Beyond T2 with three-electron density matrices: H₂SiNH₂⁺, (8e, 8o)

The model geometry is planar C2v, with these bond lengths in Å: Si–N 1.65; N–H1, N–H2 1.02; Si–H3, Si–H4 1.47. Angles: H1–N–Si 124°, H3–Si–N 117°. H is the Coulomb Hamiltonian of 8 electrons in the 8 natural orbitals of a ¹A₁ CASSCF/cc-pVDZ solution, with 8 inner orbitals (5 a₁, 1 b₁, 2 b₂) kept full. This finite model is defined by its integrals in double precision, and its lower bounds say nothing about the continuum.

Orbitals (C2v labels; main atomic weights):
1 (a₁): σ(Si–N, Si–H); Si 3s 51%, H3/H4 1s 30%
2 (a₁): σ(Si–N); N 2p 39%, Si 3p 28%, H3/H4 1s 16%
3 (b₂): σ(Si–H); H3/H4 1s 55%, Si 3p 43%
4 (b₁): π(Si–N); N 2p 79%, Si 3p 19%
5 (b₁): π*(Si–N); Si 3p 59%, N 2p 19%, non-valence 22%
6 (a₁): σ*(Si–N, Si–H); Si 3s 47%, H3/H4 1s 38%
7 (a₁): σ*(Si–N); Si 3p 55%, H3/H4 1s 13%, non-valence 15%
8 (b₂): σ*(Si–H); Si 3p 49%, H3/H4 1s 43%

The determinant Φ with occupations |22220000⟩ lies at −345.4580 hartree. E is H's lowest singlet eigenvalue, in millihartree (mEh) from there, and −E will be called the correlation energy. How much of the gap that the two-electron conditions leave do the four three-electron conditions close, and which of them matter?

Energy bounds are rounded outwards (lower ones down, upper ones up). The gaps and percentages that follow come from the printed numbers, except the last sentence's shares, which are rounded to add up to 100%.

⟨H⟩ is linear in the one- and two-electron density matrices (the moments), so its minimum under conditions that every state obeys is a lower bound, here certified in interval arithmetic. The minimizing moments are called the optimum. With annihilators a, occupations n = a†a and their total N, ⟨B†B⟩ ≥ 0 for any linear combination B of monomials aa (D), a†a† (Q) or a†a (G). For aaa (T1) or a†aa (T2), the three-electron terms cancel in ⟨B†B + BB†⟩ ≥ 0. The moments are spin-invariant, and obey the sum rules ⟨X(N − 8)⟩ = ⟨XS_z⟩ = 0 for X = 1 or a†a.

Full CI (492 ¹A₁ functions) gives a state Ψ with the leading weights |22220000⟩ 0.949, |22202000⟩ 0.013, |21211010⟩ 0.0049, |12120101⟩ 0.0045, |22020200⟩ 0.0043, |21211100⟩ 0.0039. Ψ proves E ≤ −80.2632 and is numerically exact, so a lower bound's gap to that is its own slack. With two-electron moments alone:
conditions | E ≥ | gap | gap over −E | seconds
DQG | −87.92 | 7.6568 | 9.5% | 0.2
DQG+T1 | −82.205 | 1.9418 | 2.4% | 0.4
DQG+T1+T2 | −80.4471 | 0.1839 | 0.23% | 2.1

T1 and T2 each ask only that a sum of two squares be positive. With three-electron moments as further unknowns, each square can be held positive alone: ⟨B†B⟩ ≥ 0 for B of type aaa (D3) and a†a†a† (Q3), which add up to T1, and a†aa (E3) and a†a†a (F3), which add up to T2. The sum rules, now also with X = a†a†aa, tie the 56 electron triples to the 28 pairs. The unknowns grow from 352 to 4,488, and the new conditions are matrices of these sizes, by spatial symmetry.
operators | a₁ | a₂ | b₁ | b₂
D3, Q3, spin 1/2 | 52 | 32 | 42 | 42
D3, Q3, spin 3/2 | 12 | 16 | 14 | 14
E3, F3, spin 1/2 | 160 | 96 | 128 | 128
E3, F3, spin 3/2 | 64 | 48 | 56 | 56

Each line below adds some of them to DQG+T1+T2. An eigenvalue is the least value of a condition's mean square over B with coefficients of norm 1, and the last column has those below −10⁻⁵ of the conditions left out, at the optimum found. That optimum is uncertified. Its three-electron moments do not enter ⟨H⟩ and need not be unique, so one violated inequality can sometimes be mended at no cost, even where the whole condition cannot.
added | E ≥ | gap over −E | share of the DQG+T1+T2 gap closed | seconds | eigenvalues
D3 and Q3 | −80.4467 | 0.23% | 0.2% | 63 | E3 −0.0016, F3 −0.0014
E3 | −80.3084 | 0.056% | 75% | 65 | Q3 −0.00048, F3 −0.00079
F3 | −80.3100 | 0.058% | 75% | 62 | D3 −0.00035, E3 −0.00065
E3 and F3 | −80.2722 | 0.011% | 95% | 69 | –
all four | −80.2717 | 0.011% | 95% | 73 | –

With D3 and Q3, the optimum violates E3, for example on orbitals 1 [σ(Si–N, Si–H)], 3 [σ(Si–H)], 4 [π(Si–N)], 5 [π*(Si–N)], 6 [σ*(Si–N, Si–H)], 7 [σ*(Si–N)] and 8 [σ*(Si–H)]. Take B₁ = a†₁↓a₈↓a₆↑, B₂ = a†₁↓a₈↓a₇↑ and B₃ = a†₃↓a₅↓a₄↑.
rounded mean of | Ψ | optimum
B₁†B₁ = (1−n₁↓)n₆↑n₈↓ = n₆↑n₈↓ − n₁↓n₆↑n₈↓ | 0.00096 | 0.00096
B₂†B₂ = (1−n₁↓)n₇↑n₈↓ | 0.00016 | 0.00017
B₃†B₃ = (1−n₃↓)n₄↑n₅↓ | 0.00008 | 0.00009
B₁†B₂ = (1−n₁↓)n₈↓a†₆↑a₇↑ | 0.00035 | 0.00034
B₁†B₃ = a†₆↑a†₈↓a₁↓a†₃↓a₅↓a₄↑ = −a†₃↓a†₆↑a†₈↓a₅↓a₄↑a₁↓ | 0.00000 | −0.00009
B₂†B₃ = a†₇↑a†₈↓a₁↓a†₃↓a₅↓a₄↑ = −a†₃↓a†₇↑a†₈↓a₅↓a₄↑a₁↓ | 0.00000 | 0.00012
For B = B₁ − 2B₂ + 2B₃, the last column gives ⟨B†B⟩ = 0.00096 + 4×0.00017 + 4×0.00009 − 4×0.00034 − 4×0.00009 − 8×0.00012 = −0.00068, against 0.00052 in Ψ. T2 lets this pass, because the optimum's ⟨BB†⟩ is about 4.9, which makes up for it. Imposing this 3×3 block alone gains next to nothing.

With E3, the optimum violates F3, for example on orbitals 1 [σ(Si–N, Si–H)] and 2 [σ(Si–N)]. For B = a†₁↑a†₂↑a₁↓, B†B = (1−n₁↑)n₁↓(1−n₂↑) = n₁↓ − n₁↑n₁↓ − n₁↓n₂↑ + n₁↑n₁↓n₂↑ has the mean 0.00007 in Ψ, but −0.00004 in that optimum. T2 lets this pass, because the optimum's ⟨BB†⟩ is about 0.0039, which makes up for it. Imposing this inequality alone gains next to nothing.

With F3, the optimum violates E3, for example on orbitals 7 [σ*(Si–N)] and 8 [σ*(Si–H)]. For B = a†₈↓a₈↑a₇↑, B†B = n₇↑n₈↑(1−n₈↓) = n₇↑n₈↑ − n₇↑n₈↑n₈↓ has the mean 0.00003 in Ψ, but −0.00003 in that optimum. T2 lets this pass, because the optimum's ⟨BB†⟩ is about 0.0037, which makes up for it. Imposing this inequality alone gains next to nothing.

The optima can be compared with Ψ. In this selection, n with no arrow counts both spins, and S is an orbital's spin.
rounded mean of | Ψ | all four | DQG+T1+T2 | DQG
n₁ | 1.985 | 1.985 | 1.985 | 1.980
n₂ | 1.976 | 1.976 | 1.976 | 1.975
n₃ | 1.974 | 1.974 | 1.974 | 1.973
n₄ | 1.960 | 1.960 | 1.960 | 1.955
n₅ | 0.039 | 0.039 | 0.040 | 0.044
n₆ | 0.034 | 0.034 | 0.034 | 0.036
n₇ | 0.017 | 0.017 | 0.017 | 0.019
n₈ | 0.014 | 0.014 | 0.015 | 0.017
a†₅↑a†₅↓a₄↓a₄↑ | −0.115 | −0.115 | −0.115 | −0.118
a†₆↑a†₆↓a₃↓a₃↑ | −0.066 | −0.066 | −0.066 | −0.070
a†₈↑a†₈↓a₃↓a₃↑ | −0.045 | −0.045 | −0.045 | −0.052
S₄·S₅ | −0.007 | −0.007 | −0.006 | −0.006
S₆·S₈ | −0.005 | −0.005 | −0.005 | −0.006

So −80.2717 ≤ E ≤ −80.2632. The three-electron conditions divide the gap by about 0.1839/0.0085 = 22, for 35 times the run time. What is left is the sum of the certificate's squares in Ψ. In the one found, before rounding, E3 holds 47%, F3 holds 47%, Q3 holds 5% and the others 1%.